Stacking of close-packed layers, with V₂, V₃, V₄ and V₅

An infinite stack of close-packed layers has each layer in position A, B or C, unlike the one below. Let δₖ be 1 if layers i − k and i have the same position, and 0 otherwise. The energy is the sum over i of w = V₂δ₂ + V₃δ₃ + V₄δ₄ + V₅δ₅. Bound the least energy per layer, E₀, over all sequences, for (V₂, V₃, V₄, V₅) = (−4, −1, 3, 1), (1, 2, 3, 2) and (1, −1, −1, −1).

Call a layer h if its two neighbours have the same position, and c otherwise. Then δ₂ = 1 after h, δ₃ = 1 after cc, δ₄ = 1 after chc, hch or hhh and δ₅ = 1 after ccch, cchh, chhc, hccc or hhcc. A sequence is a walk v → v′ on 8 states, the last three symbols, and w(x) is the cost of appending x. For any function u, u(v′) − u(v) telescopes, so E₀ ≥ min [w + u(v′) − u(v)] over all steps. Any cycle's mean cost is an upper bound, and the best u reaches the minimum mean cycle.

For (−4, −1, 3, 1), no step is cheaper than appending h to hcc, so E₀ ≥ −4.

v | w(c) | w(h)
ccc | −1 | −3
cch | 3 | −3
chc | −1 | −1
chh | 1 | −1
hcc | 0 | −4
hch | 3 | −4
hhc | 0 | −1
hhh | 0 | −1

Write the state as abd, with c = +1 and h = −1. A linear program finds the best polynomial u of each degree.
Karp's algorithm finds the cycle (cchhh) = 10H, which gives E₀ ≤ −8/5. Gaps are relative to the full range of the energy per layer, from the minimum to the maximum mean cycle, 13/5.
Degree 1, 3 coefficients: u = (−3b − 5d)/4 gives E₀ ≥ −5/2, a gap of 35%.
Degree 2, 6 coefficients: u = (2ab + bd − 15b − 23d − 8ad)/20 gives E₀ ≥ −8/5. Then no excess Δ = w + u(v′) − u(v) + 8/5 is negative:

v | u | Δ(c) | Δ(h)
ccc | −43/20 | 3/5 | 8/5
cch | 17/20 | 14/5 | 0
chc | −19/20 | 0 | 7/5
chh | 9/4 | 2/5 | 0
hcc | −31/20 | 1 | 0
hch | −3/20 | 19/5 | 0
hhc | 1/20 | 0 | 2/5
hhh | 33/20 | 0 | 3/5

Δ vanishes along hhh → hhc → hcc → cch → chh → hhh, which repeats (cchhh), the polytype 10H with layers ABCACACBAB, so E₀ = (3V₂ + V₃ + V₄ + 2V₅)/5 = −8/5. No other cycle ties. A cheapest fault, …(cchhh) chhh (cchhh)…, pays 2/5 on hhc → hch. Now vary V₄ alone. As E₀ is concave, certificates at the crossings and limits (not shown) prove the whole table.

a ground state | E₀ | range
(h) = 2H | V₄ − 4 | V₄ ≤ 2
(chhh) = 8H | (V₄ − 6)/2 | 2 ≤ V₄ ≤ 8/3
(cchhh) = 10H | (V₄ − 11)/5 | 8/3 ≤ V₄ ≤ 7/2
(cchh) = 12R | −3/2 | V₄ ≥ 7/2

For (1, 2, 3, 2), no step is cheaper than appending c to hhh, so E₀ ≥ 0.

v | w(c) | w(h)
ccc | 2 | 3
cch | 3 | 3
chc | 2 | 4
chh | 2 | 4
hcc | 4 | 1
hch | 3 | 1
hhc | 4 | 4
hhh | 0 | 4

Karp's algorithm finds the cycle (c) = 3C, which gives E₀ ≤ 2. Gaps are relative to the full range, 2.
Degree 1, 3 coefficients: u = (4a + 3b + 3d)/4 gives E₀ ≥ 3/2, a gap of 25%.
Degree 2, 6 coefficients: u = (3a + b + 2d + ab − 2ad)/4 gives E₀ ≥ 2. Then no excess Δ = w + u(v′) − u(v) − 2 is negative:

v | u | Δ(c) | Δ(h)
ccc | 5/4 | 0 | 1
cch | 5/4 | 0 | 0
chc | 1/4 | 0 | 0
chh | 1/4 | 0 | 0
hcc | 1/4 | 3 | 0
hch | −7/4 | 3 | 1
hhc | 1/4 | 2 | 0
hhh | −7/4 | 0 | 2

Δ vanishes along ccc → ccc, which repeats (c), the polytype 3C with layers ABC, so E₀ = V₃ = 2. The only other such cycle, (cch) = 6H, shares no state with it, so there is no residual entropy. Now vary V₄ alone.

a ground state | E₀ | range
(ch) = 4H | (1 + 2V₄)/2 | V₄ ≤ 1/2
(chhh) = 8H | (3 + 2V₄)/4 | 1/2 ≤ V₄ ≤ 3/2
(cch) = 6H | (3 + V₄)/3 | 3/2 ≤ V₄ ≤ 3
(c) = 3C | 2 | V₄ ≥ 3

For (1, −1, −1, −1), no step is cheaper than appending c to hcc, so E₀ ≥ −1 − 1 = −2.

v | w(c) | w(h)
ccc | −1 | 0
cch | −1 | 0
chc | −1 | 0
chh | −1 | 0
hcc | −2 | 1
hch | −1 | 1
hhc | −2 | 0
hhh | 0 | 0

Degree 1, 3 coefficients: u = (a + b + d)/2 gives E₀ ≥ −1. Then no excess Δ = w + u(v′) − u(v) + 1 is negative:

v | u | Δ(c) | Δ(h)
ccc | 3/2 | 0 | 0
cch | 1/2 | 0 | 0
chc | 1/2 | 0 | 0
chh | −1/2 | 0 | 0
hcc | 1/2 | 0 | 2
hch | −1/2 | 1 | 2
hhc | −1/2 | 0 | 1
hhh | −3/2 | 2 | 1

Δ vanishes along ccc → ccc, which repeats (c), the polytype 3C with layers ABC, so E₀ = V₃ = −1. Other cycles, such as (ccch) = 8H and (ccchh) = 5H, have no excess either. In all, 8 steps on 6 states lie on such cycles. The largest eigenvalue of their adjacency matrix is the root 1.4971 of x⁵ − x⁴ − x − 1, whose logarithm, 0.404, is the residual entropy per layer. Now vary V₄ alone.

a ground state | E₀ | range
(ch) = 4H | (1 + 2V₄)/2 | V₄ ≤ −5/3
(ccch) = 8H | (V₄ − 3)/4 | −5/3 ≤ V₄ ≤ −1
(c) = 3C | −1 | V₄ ≥ −1